Two-electron density-matrix bounds for triplet CaC, (6e, 8o)

The bond length is set to 2.29 Å. H is the Coulomb Hamiltonian of 6 electrons in the 8 natural orbitals of a ³A₂ CASSCF/cc-pVDZ solution, with 10 inner orbitals (6 a₁, 2 b₁, 2 b₂) kept full. This finite model is defined by its integrals in double precision, and its lower bounds say nothing about the continuum.

Orbitals (C2v labels; main atomic weights; outer means beyond the valence shells):
1 (a₁): C 2sσ
2 (a₁): σ; Ca 4s 45%, C 2p 40%
3 (b₁), 4 (b₂): C 2pπ
5 (a₁): σ*; C 2p 51%, Ca 4s 32%
6 (a₁): partly outer σ
7 (b₁), 8 (b₂): outer π

The determinant Φ with occupations |22110000⟩ and unpaired spins up lies at −714.4030 hartree. E is H's lowest triplet eigenvalue, in millihartree (mEh) from there, and −E will be called the correlation energy. How closely does each positivity condition bound E, and what does it forbid?

Energy bounds are rounded outwards (lower ones down, upper ones up). The gaps and percentages that follow come from the printed numbers, and are rounded down where marked ≥.

⟨H⟩ is linear in the one- and two-electron density matrices (the moments), so its minimum under conditions that every state obeys is a lower bound, here certified in interval arithmetic. The minimizing moments are called the optimum. With annihilators a, occupations n = a†a and their total N, ⟨B†B⟩ ≥ 0 for any linear combination B of monomials aa (D), a†a† (Q) or a†a (G). For aaa (T1) or a†aa (T2), the three-electron terms cancel in ⟨B†B + BB†⟩ ≥ 0. With S_z = S = 1, the sum rules are ⟨X(N↑ − 4)⟩ = ⟨X(N↓ − 2)⟩ = ⟨XS₊⟩ = 0 for X = 1 or a†a. They fix 6 ↑↑, 8 ↑↓ and 1 ↓↓ electron pairs, and 6, 24 and 15 hole pairs. The 876 distinct moments fill blocks of these sizes.
operators | A₁ | A₂ | B₁ | B₂
D, Q, ΔS_z = 0 | 24 | 8 | 16 | 16
D, Q, ΔS_z = ±1 | 8 | 4 | 8 | 8
G, ΔS_z = 0 | 48 | 16 | 32 | 32
G, ΔS_z = ±1 | 24 | 8 | 16 | 16
T1, ΔS_z = ±1/2 | 64 | 48 | 56 | 56
T1, ΔS_z = ±3/2 | 12 | 16 | 14 | 14
T2, ΔS_z = ±1/2 | 224 | 144 | 184 | 184
T2, ΔS_z = ±3/2 | 64 | 48 | 56 | 56

Full CI (384 ³A₂ functions) gives a state Ψ with the leading weights |22110000⟩ 0.530, |21111000⟩ 0.242, |20112000⟩ 0.199, |22000011⟩ 0.0018, |12010110⟩ 0.0016, |12100101⟩ 0.0016 and occupations 1.974, 1.334, 0.992, 0.992, 0.663, 0.016, 0.014, 0.014. With such a weight, Φ may lie well above the Hartree–Fock determinant, which would make relative gaps look smaller. Ψ proves E ≤ −138.572 and is numerically exact, so a lower bound's gap to that is its own slack. Among cheaper upper bounds, CISD (85 functions) gives −123.1, CISDT (227 functions) gives −132.7 and CISDTQ (349 functions) gives −138.441, with excitations counted by orbital occupations.

In the ladder, Pauli caps each spin orbital at one electron. An eigenvalue is the least value of a condition's mean square over B with coefficients of norm 1, and the last column has those below −10⁻⁵ of the next two conditions, at each optimum.
conditions | E ≥ | gap | gap over −E | seconds | eigenvalues
D | −1391 | 1252.428 | 904% | 0.3 | Q −1.2, G −3.2
D+Pauli | −1081 | 942.428 | 680% | 0.3 | Q −0.85, G −2.2
DQ | −551 | 412.428 | 298% | 0.4 | G −1.2, T1 −0.38
DG | −158.07 | 19.498 | 14% | 0.6 | Q −0.038, T1 −0.042
DQG | −152.36 | 13.788 | 10% | 0.6 | T1 −0.0096, T2 −0.017
DQG+T1 | −146.45 | 7.878 | 5.7% | 1.1 | T2 −0.0066
DQG+T2 | −139.024 | 0.452 | 0.33% | 7.3 | T1 −0.00007
DQG+T1+T2 | −139.023 | 0.451 | 0.33% | 7.9 | –

D alone lets orbital 1 [C 2sσ] hold 2.85 electrons, and Pauli closes 25% of the D gap.

The D+Pauli optimum violates Q, for example on orbitals 2 [σ] and 5 [σ*]. For B = a†₂↑a†₅↑, B†B = (1−n₂↑)(1−n₅↑) = 1 − n₂↑ − n₅↑ + n₂↑n₅↑ has the mean 0.005 in Ψ, but −0.345 in that optimum. In all, Q closes 56% of the D+Pauli gap. Imposing this inequality alone gives E ≥ −1075, or 1.1% of the gain from Q. All of Q on these 2 orbitals gives E ≥ −1039, or 7.9% of that gain.

The DQ optimum violates G, for example on orbitals 3, 4 [C 2pπ]. Take B₁ = a†₄↑a₃↓ and B₂ = a†₃↑a₄↓.
rounded mean of | Ψ | DQ
B₁†B₁ = n₃↓(1−n₄↑) = n₃↓ − n₃↓n₄↑ | 0.001 | 0.024
B₂†B₂ = (1−n₃↑)n₄↓ = n₄↓ − n₃↑n₄↓ | 0.001 | 0.024
B₁†B₂ = a†₃↓a₄↑a†₃↑a₄↓ = −a†₃↑a†₃↓a₄↓a₄↑ | 0.000 | −0.356
In the last column the cross term's size exceeds the Cauchy–Schwarz limit √(0.024×0.024) = 0.024. For B = B₁ + B₂, ⟨B†B⟩ = 0.024 + 0.024 − 2×0.356 = −0.664, against 0.002 in Ψ. In all, G closes 97% of the DQ gap. Imposing this 2×2 block alone gives E ≥ −541, or 2.5% of the gain from G. All of G on these 2 orbitals gives E ≥ −538, or 3.3% of that gain.

The DG optimum violates Q, for example on orbitals 1 [C 2sσ], 2 [σ] and 5 [σ*]. Take B₁ = a†₂↑a†₂↓, B₂ = a†₂↓a†₅↑ and B₃ = a†₁↑a†₁↓.
rounded mean of | Ψ | DG
B₁†B₁ = (1−n₂↑)(1−n₂↓) = 1 − n₂↑ − n₂↓ + n₂↑n₂↓ | 0.206 | 0.201
B₂†B₂ = (1−n₂↓)(1−n₅↑) = 1 − n₂↓ − n₅↑ + n₂↓n₅↑ | 0.064 | 0.072
B₃†B₃ = (1−n₁↑)(1−n₁↓) = 1 − n₁↑ − n₁↓ + n₁↑n₁↓ | 0.005 | 0.016
B₁†B₂ = (1 − n₂↓)a†₅↑a₂↑ | 0.110 | 0.103
B₁†B₃ = a₂↓a₂↑a†₁↑a†₁↓ = a†₁↑a†₁↓a₂↓a₂↑ | 0.008 | 0.004
B₂†B₃ = a₅↑a₂↓a†₁↑a†₁↓ = a†₁↑a†₁↓a₅↑a₂↓ | 0.004 | 0.039
For B = B₁ − 2B₂ + 2B₃, the last column gives ⟨B†B⟩ = 0.201 + 4×0.072 + 4×0.016 − 4×0.103 + 4×0.004 − 8×0.039 = −0.155, against 0.042 in Ψ. In all, Q closes 29% of the DG gap. Imposing this 3×3 block alone gives E ≥ −157.81, or 4.6% of the gain from Q. All of Q on these 3 orbitals gives E ≥ −157.19, or 15% of that gain.

The DQG optimum violates T1, for example on orbitals 1 [C 2sσ], 2 [σ], 5 [σ*] and 6 [partly outer σ]. Take B₁ = a₆↑a₅↑a₂↑ and B₂ = a₆↑a₂↑a₁↑ (braces are anticommutators).
rounded mean of | Ψ | DQG
{B₁†, B₁} = n₂↑n₅↑n₆↑ + (1−n₂↑)(1−n₅↑)(1−n₆↑) = 1 − n₂↑ − n₅↑ − n₆↑ + n₂↑n₅↑ + n₂↑n₆↑ + n₅↑n₆↑ | 0.0037 | 0.0019
{B₂†, B₂} = n₁↑n₂↑n₆↑ + (1−n₁↑)(1−n₂↑)(1−n₆↑) | 0.0020 | −0.0004
{B₁†, B₂} = −[n₂↑n₆↑ − (1−n₂↑)(1−n₆↑)]a†₅↑a₁↑ = (1 − n₂↑ − n₆↑)a†₅↑a₁↑ | −0.0014 | −0.0044
The last column's −0.0004 for B₂ is already impossible, and the cross term makes it worse. For B = B₁ + B₂, ⟨B†B + BB†⟩ = 0.0019 − 0.0004 − 2×0.0044 = −0.0073, against 0.0029 in Ψ. In all, T1 closes 43% of the DQG gap. Imposing this 2×2 block alone gains next to nothing. All of T1 on these 4 orbitals gives E ≥ −151.99, or 6.3% of the gain from T1.

The DQG optimum violates T2, for example on orbitals 4 [C 2pπ] and 7, 8 [outer π]. For B = a†₇↑a₈↑a₄↑, {B†, B} = n₄↑(1−n₇↑)n₈↑ + (1−n₄↑)n₇↑(1−n₈↑) = n₇↑ − n₄↑n₇↑ + n₄↑n₈↑ − n₇↑n₈↑ has the mean 0.004 in Ψ, but −0.002 in that optimum. In all, T2 closes 97% of the DQG gap. Imposing this inequality alone gives E ≥ −152.34, or 0.1% of the gain from T2. All of T2 on these 3 orbitals gives E ≥ −152.32, or 0.3% of that gain.

The DQG+T1 optimum violates T2, for example on orbitals 3, 4 [C 2pπ] and 7, 8 [outer π]. Take B₁ = a†₈↓a₄↑a₃↑ and B₂ = a†₈↓a₈↑a₇↑.
rounded mean of | Ψ | DQG+T1
{B₁†, B₁} = n₃↑n₄↑(1−n₈↓) + (1−n₃↑)(1−n₄↑)n₈↓ = n₈↓ + n₃↑n₄↑ − n₃↑n₈↓ − n₄↑n₈↓ | 0.8596 | 0.8427
{B₂†, B₂} = n₇↑n₈↑(1−n₈↓) + (1−n₇↑)(1−n₈↑)n₈↓ | 0.0044 | 0.0030
{B₁†, B₂} = [(1−n₈↓) + n₈↓]a†₃↑a†₄↑a₈↑a₇↑ = a†₃↑a†₄↑a₈↑a₇↑ | −0.0536 | −0.0585
In the last column the cross term's size exceeds the Cauchy–Schwarz limit √(0.8427×0.0030) = 0.0503. For B = B₁ + 11B₂, ⟨B†B + BB†⟩ = 0.8427 + 121×0.0030 − 22×0.0585 = −0.0813, against 0.2128 in Ψ. In all, T2 closes 94% of the DQG+T1 gap. Imposing this 2×2 block alone gives E ≥ −146.42, or 0.4% of the gain from T2. All of T2 on these 4 orbitals gives E ≥ −146.15, or 4.0% of that gain.

The optima's moments, here and above, are uncertified. In this selection, n with no arrow counts both spins, and S is an orbital's spin.
rounded mean of | Ψ | DQG+T1+T2 | DQG+T1 | DQG | DQ
n₁ | 1.974 | 1.973 | 1.968 | 1.962 | 1.524
n₂ | 1.334 | 1.335 | 1.322 | 1.340 | 1.003
n₃, n₄ | 0.992 | 0.992 | 0.993 | 0.994 | 0.985
n₅ | 0.663 | 0.662 | 0.668 | 0.646 | 0.742
n₆ | 0.016 | 0.016 | 0.019 | 0.022 | 0.256
n₇, n₈ | 0.014 | 0.015 | 0.019 | 0.021 | 0.252
a†₅↑a†₅↓a₂↓a₂↑ | −0.331 | −0.330 | −0.319 | −0.322 | −0.152
a†₆↑a†₆↓a₁↓a₁↑ | −0.043 | −0.044 | −0.052 | −0.055 | −0.138
a†₇↑a†₇↓a₁↓a₁↑ | −0.020 | −0.021 | −0.028 | −0.031 | 0.141
S₃·S₄ | 0.244 | 0.244 | 0.237 | 0.236 | 0.268
S₂·S₃ | −0.063 | −0.063 | −0.063 | −0.060 | −0.056

So −139.023 ≤ E ≤ −138.572. CISD provably holds at least 123.1/152.36 ≥ 80.7% of the correlation energy by DQG, and 123.1/139.023 ≥ 88.5% by DQG+T1+T2.